A lower bound from overlapping impurity models for the trityl anion in the Hubbard model

The neutral parent is C₁₉H₁₅, with the SMILES c1ccc([C](c2ccccc2)c2ccccc2)cc1. Its 19 carbons, numbered in that order, have one π orbital each, and the 21 bonds are 1–2–…–11, 12–13–14–15–16–17, 18–19, 1–19, 4–18, 5–12, 6–11 and 12–17. The Hamiltonian is H = −t Σ hᵢⱼ + U Σ nᵢ↑nᵢ↓, where hᵢⱼ = Σσ (c†ᵢσ cⱼσ + h.c.) hops along a bond. Here t = 1 and U = 1, so energies are in units of t.

We bound E₀, the lowest energy of this finite lattice model with 20 π electrons, by writing H as small impurity models plus free electrons.

Bounds are rounded outwards (lower ones down, upper ones up). Gaps and their percentages come from the printed numbers.

The Hückel levels are ±2.394, ±2 (twice), ±1.506, ±1 (five times) and 0, so 20 free electrons close a shell below a gap of 1.000. The best determinant found gives −20.517 and a matrix-product state of bond dimension 320 gives E₀ ≤ −20.814. The difference, 0.297, serves as the correlation energy.

Let P be the spin-summed density matrix of free electrons at a temperature τ. For τ = 0.1, the best of seven tried for single atoms, the chemical potential is 0.42 and the occupations, each rounded from its full value, are over 1.99 (×9), 1.97, 0.01 (×5) and under 0.01 (×4). In P, atom i is tied to just one other orbital, its bath fᵢ ∝ Σ Pᵢⱼcⱼ over j ≠ i. Since n↑n↓ = 0.5(n − 1)² + 0.5(n − 1), we take from H, for each atom, the two-orbital piece 0.5(nᵢ − 1)² − vΣσ(c†ᵢσfᵢσ + h.c.) + a(nᵢ − 1) + b(Σσ f†ᵢσfᵢσ − 1), with fᵢ normalized. What remains has no interaction, and the lowest energies of all the parts add up to a lower bound, although the fᵢ overlap. A piece's lowest energy is taken over all electron numbers. Below, fᵢ is row i of 100P, rounded and without its smallest entries, for the first of the equivalent atoms; v, a and b are tuned; and the slack is the piece's mean in the symmetry-averaged trial state less its bound.

atoms | fᵢ ∝ | v | a | b | energy ≥ | slack
1, 9, 15 | 65c₂ + 65c₁₉ − 27c₄ + 15c₅ − 8c₃ − 8c₁₈ − 7c₇ + 7c₉ − 7c₁₁ − 7c₁₃ + 7c₁₅ − 7c₁₇ + 6c₆ + 6c₁₂ | 0.4 | 0.25 | 0.37 | −0.5928 | 0.017
2, 8, 10, 14, 16, 19 | 69c₃ + 65c₁ − 31c₁₈ − 7c₅ | 0.55 | −0.55 | −0.51 | −0.8786 | 0.010
3, 7, 11, 13, 17, 18 | 69c₂ + 58c₄ − 31c₁₉ − 15c₅ − 9c₆ − 9c₁₂ − 8c₁ + 7c₇ − 7c₉ + 7c₁₁ + 7c₁₃ − 7c₁₅ + 7c₁₇ + 7c₁₈ | 0.43 | 0.2 | 0.29 | −0.6482 | 0.015
4, 6, 12 | 58c₃ + 58c₁₈ + 47c₅ − 27c₁ − 9c₇ − 9c₁₁ − 9c₁₃ − 9c₁₇ + 6c₉ + 6c₁₅ | 0.61 | −0.6 | −0.58 | −0.9956 | 0.011
5 | 47c₄ + 47c₆ + 47c₁₂ + 15c₁ − 15c₃ − 15c₇ + 15c₉ − 15c₁₁ − 15c₁₃ + 15c₁₅ − 15c₁₇ − 15c₁₈ − 7c₂ − 7c₈ − 7c₁₀ − 7c₁₄ − 7c₁₆ − 7c₁₉ | 0.65 | 0.34 | 0.79 | −1.1258 | 0.012

The 19 pieces add up to at least −15.0518. H's one-body matrix less theirs has eigenvalues e = −1.122, −0.721 (twice), −0.285, 0.247 (three times), 0.256, 0.257 (twice), 0.258 (three times), 0.259 (three times), 1.209 (twice) and 1.344, and the remainder is Σ e(n − 1) over those orbitals, plus (U/2)(20 − 19) = 0.5. With 20 electrons Σ e(n − 1) is at least −6.651, so E₀ ≥ 0.5 − 6.651 − 15.0518 = −21.2028. The 19 pieces' slacks add up to 0.246, which is 63% of the 0.3888 between this and the upper bound. The pieces take so much hopping that the gap at the Fermi level shrinks from 1.000 to almost nothing in the remainder.

With P unrounded, τ sets how far the baths reach. A piece can also be a bond with its baths (orthogonalized to it and each other), any one-body terms and tuned shares of U. Each bound is found and verified in about 0.3 s for atoms and 1.1 s for bonds, and gaps are shares of the correlation energy.

τ | neighbours' share of Σ Pᵢⱼ², i ≠ j | E₀ ≥ from 19 atoms | gap | E₀ ≥ from 21 bonds | gap
0.1 | 86% | −21.115 | 101% | −20.951 | 46%
0.2 | 88% | −21.144 | 111% | −20.976 | 55%
0.3 | 91% | −21.146 | 112% | −20.986 | 58%
0.5 | 95% | −21.288 | 160% | −21.020 | 69%
0.7 | 97% | −21.509 | 234% | −21.081 | 90%
1 | 99% | −21.761 | 319% | −21.157 | 115%
2 | 99.9% | −22.023 | 407% | −21.243 | 144%

At τ = 0.1, the 27 connected triples with their baths (up to six orbitals, 43 s) give E₀ ≥ −20.854, a gap of 13%. Without baths, the bounds and gaps are −24.801 (1342%) for atoms, −23.751 (989%) for bonds, −22.261 (487%) for triples and −21.372 (188%) for connected sets of four. At best, −20.854 ≤ E₀ ≤ −20.814. At other U, the best of those temperatures give:

U | best determinant | E₀ ≤ | τ | E₀ ≥ from atoms | gap | τ | E₀ ≥ from bonds | gap
0.5 | −23.158 | −23.230 | 0.1 | −23.309 | 110% | 0.1 | −23.267 | 51%
2 | −15.241 | −16.438 | 0.3 | −17.527 | 91% | 0.5 | −16.969 | 44%
4 | −6.659 | −9.473 | 0.7 | −12.228 | 98% | 1 | −10.610 | 40%
8 | 1.791 | −0.667 | 2 | −4.777 | 167% | 2 | −2.664 | 81%